Weighted cluster bounds for the Hubbard model on the decorated diamond lattice at n = 1

Spin-½ electrons move on an infinite three-dimensional lattice with sites A, B, C, D, E and F in each cell. Each cell's bonds, with the far end's cell offset in brackets, are A–C, B–C, B–D, B–E, B–F, D–A(1,0,0), E–A(0,1,0), F–A(0,0,1). Coordination numbers are 4 for A and B, and 2 for C, D, E and F.

  H = −Σ_bonds t T_ij + Σ_sites (U/2) q_i²,

with T_ij = Σ_σ (c†_iσ c_jσ + h.c.) and q_i = n_i − 1. Here t = 1 and U = 8. There is n = 1 electron per site, and e is the ground-state energy per site. How well do clusters of 2 to 8 sites, and stars, bound e from below?

Bounds are rounded outwards (lower ones down, upper ones up), and levels are rounded down unless marked “about”. Unless stated otherwise, gaps and percentages come from the printed numbers.

Single bonds. Sharing each site's terms equally among its bonds writes H as a sum of two-site operators h.
  8 per cell (1 = A, 2 = C): h = −T_12 + q_1² + 2 q_2². Its covalent and even ionic singlets form [[0, −2], [−2, 3]]. With N = 0 to 4 electrons the lowest levels are 3, 1.5 − 0.5√5 ≥ 0.3819, −1, 1.5 − 0.5√5 ≥ 0.3819 and 3.
The minima add, so e ≥ 8 × (−1)/6 ≥ −1.3334.

Stars. Give each site its own terms and half of each of its bonds. Its neighbours then enter through a single orbital 2, with hopping ½√(Σt²).
  A and B: Σt² = 4 × 1², so h = −T_12 + 4 q_1², with lowest levels 4, 2 − √5 ≥ −0.2361, 2 − 2√2 ≥ −0.8285, 2 − √5 ≥ −0.2361 and 4 for N = 0 to 4.
  C, D, E and F: Σt² = 2 × 1², so h = −√0.5 T_12 + 4 q_1², with lowest levels 4, 2 − 1.5√2 ≥ −0.1214, 2 − √6 ≥ −0.4495, 2 − 1.5√2 ≥ −0.1214 and 4 for N = 0 to 4.
So e ≥ [2 × (−0.8285) + 4 × (−0.4495)]/6 ≥ −0.5759.

Upper bounds come from trial states. Uncorrelated sites, filled at random so as to minimize just the on-site terms, have energy 0. A Hartree–Fock state (local spins up to 0.47, a net spin of 0.17 per site) gives e ≤ −0.3221. Separate rods holding 7/8 of the bonds, in matrix-product states of bond dimension 120, give e ≤ −0.3233. A gap is the distance from a lower bound to −0.3233, relative to the energy 0.3233 gained over the uncorrelated sites.

Anderson's clusters. Averaging a ground state over the lattice's symmetries keeps its energy and gives equivalent terms equal means. The equivalent sites are A ~ B and C ~ D ~ E ~ F. So if a cluster operator h has the same total coefficient, for each type of term, as one cell of H, then 6e = ⟨h⟩, which is at least the lowest level λ of h over all sectors of particle number and Sᶻ. Particle–hole symmetry makes a chemical potential unnecessary. A cluster's means refer to the lowest state of h, or to a mixture if there are several. The table gives the lower bound on e when each total is shared equally, and when the shares are optimized. Sites are named by position, so B100 is site B of cell (1,0,0).
row | sites | shape | bonds | largest sector | equal weights | optimized | gap | seconds
(a) | B000 C000 D000 | path | 2 | 9 | −0.8241 | −0.8241 | 155% | <0.1
(b) | A000 B000 C000 | path | 2 | 9 | −0.7334 | −0.7334 | 127% | <0.1
(c) | B000 C000 D000 E000 | star | 3 | 36 | −0.6270 | −0.6270 | 94% | <0.1
(d) | A000 B000 C000 D000 | path | 3 | 36 | −0.8008 | −0.6607 | 104% | <0.1
(e) | B000 C000 D000 E000 F000 | star | 4 | 100 | −0.5156 | −0.5156 | 59% | <0.1
(f) | A000 B000 C000 D000 E000 F000 | tree | 5 | 400 | −0.6196 | −0.4588 | 42% | 0.2
(g) | A000 B000 C000 D000 E000 F000 A001 | tree | 6 | 1225 | −0.6503 | −0.4391 | 36% | 0.8
(h) | A000 B000 C000 D000 E000 F000 A001 A010 | tree | 7 | 4900 | −0.6536 | −0.4272 | 32% | 9
With equal weights (d), (f), (g) and (h) each lose to some smaller cluster. Optimized, (f) with 6 sites beats every equal-weight row.

Number the sites as listed, from 1. Row (d) has bonds 13 23 24. Its optimized weights round to
  h = −2.21 T_13 − 4 T_23 − 1.79 T_24 − 0.41 q_1² + 8.41 q_2² + 14.04 q_3² + 1.96 q_4².
With 0, 1, 2, … electrons the lowest levels are about 24.00, 7.61, −1.81, −3.78, −3.964, −3.78, −1.81, 7.61, 24.00. The proved minimum gives e ≥ −3.9641/6 ≥ −0.6607.

Row (f) has bonds 13 23 24 25 26. Its optimized weights round to
  h = −1.12 T_13 − 2.67 T_23 − 4.21(T_24 + T_25 + T_26)/3 − 0.24 q_1² + 8.24 q_2² + 11.54 q_3² + 4.46(q_4² + q_5² + q_6²)/3.
The levels are about 24.00, 10.78, 1.97, −0.16, −1.47, −2.752, −2.753, −2.752, −1.47, −0.16, 1.97, 10.78, 24.00. The proved minimum gives e ≥ −2.7526/6 ≥ −0.4588.

Row (g) has bonds 13 23 24 25 26 67. In its certificate, h is the sum over rows of the coefficient times the average of the operators.
operators | equal share | mean at equal shares (uncertified) | optimized coefficient, rounded
T_ij, total −8:
  T_13, T_67 | 1/3 | 1.19 | −1.31
  T_23, T_26 | 1/3 | 0.55 | −4.12
  T_24, T_25 | 1/3 | 0.83 | −2.57
q_i² on A and B, total 8:
  q_1², q_7² | 2/3 | 0.11 | −0.23
  q_2² | 1/3 | 0.21 | 8.23
q_i² on C, D, E and F, total 16:
  q_3², q_6² | 1/2 | 0.15 | 13.81
  q_4², q_5² | 1/2 | 0.08 | 2.19
The levels are about 24.00, 13.22, 5.25, −0.24, −1.62, −2.595, −2.635, −2.634, −2.635, −2.595, −1.62, −0.24, 5.25, 13.22, 24.00. The proved minimum gives e ≥ −2.6346/6 = −0.4391. Equal weights let ⟨T_13⟩ exceed ⟨T_23⟩ by 0.64, and the optimum brings both to about 0.63.

Reweighting (g) gains 0.2112, or 65% of its gap at equal weights. By the unrounded bounds of separate runs, reweighting only q_i² gives 42% of that gain and only T_ij gives 22%.

The gap 0.1158 of (g) splits among the terms of H by the difference of their uncertified means:
term | coefficient per site | mean in the bound | in the best trial state | part of the gap
T_ij | −4/3 | 0.634 | 0.452 | 0.243
q_i² on A and B | 4/3 | 0.152 | 0.101 | −0.068
q_i² on C, D, E and F | 8/3 | 0.076 | 0.054 | −0.059

Result: −0.4272 ≤ e ≤ −0.3233, a gap of 32%. The lower bound comes from row (h), by a separate certificate that is not shown.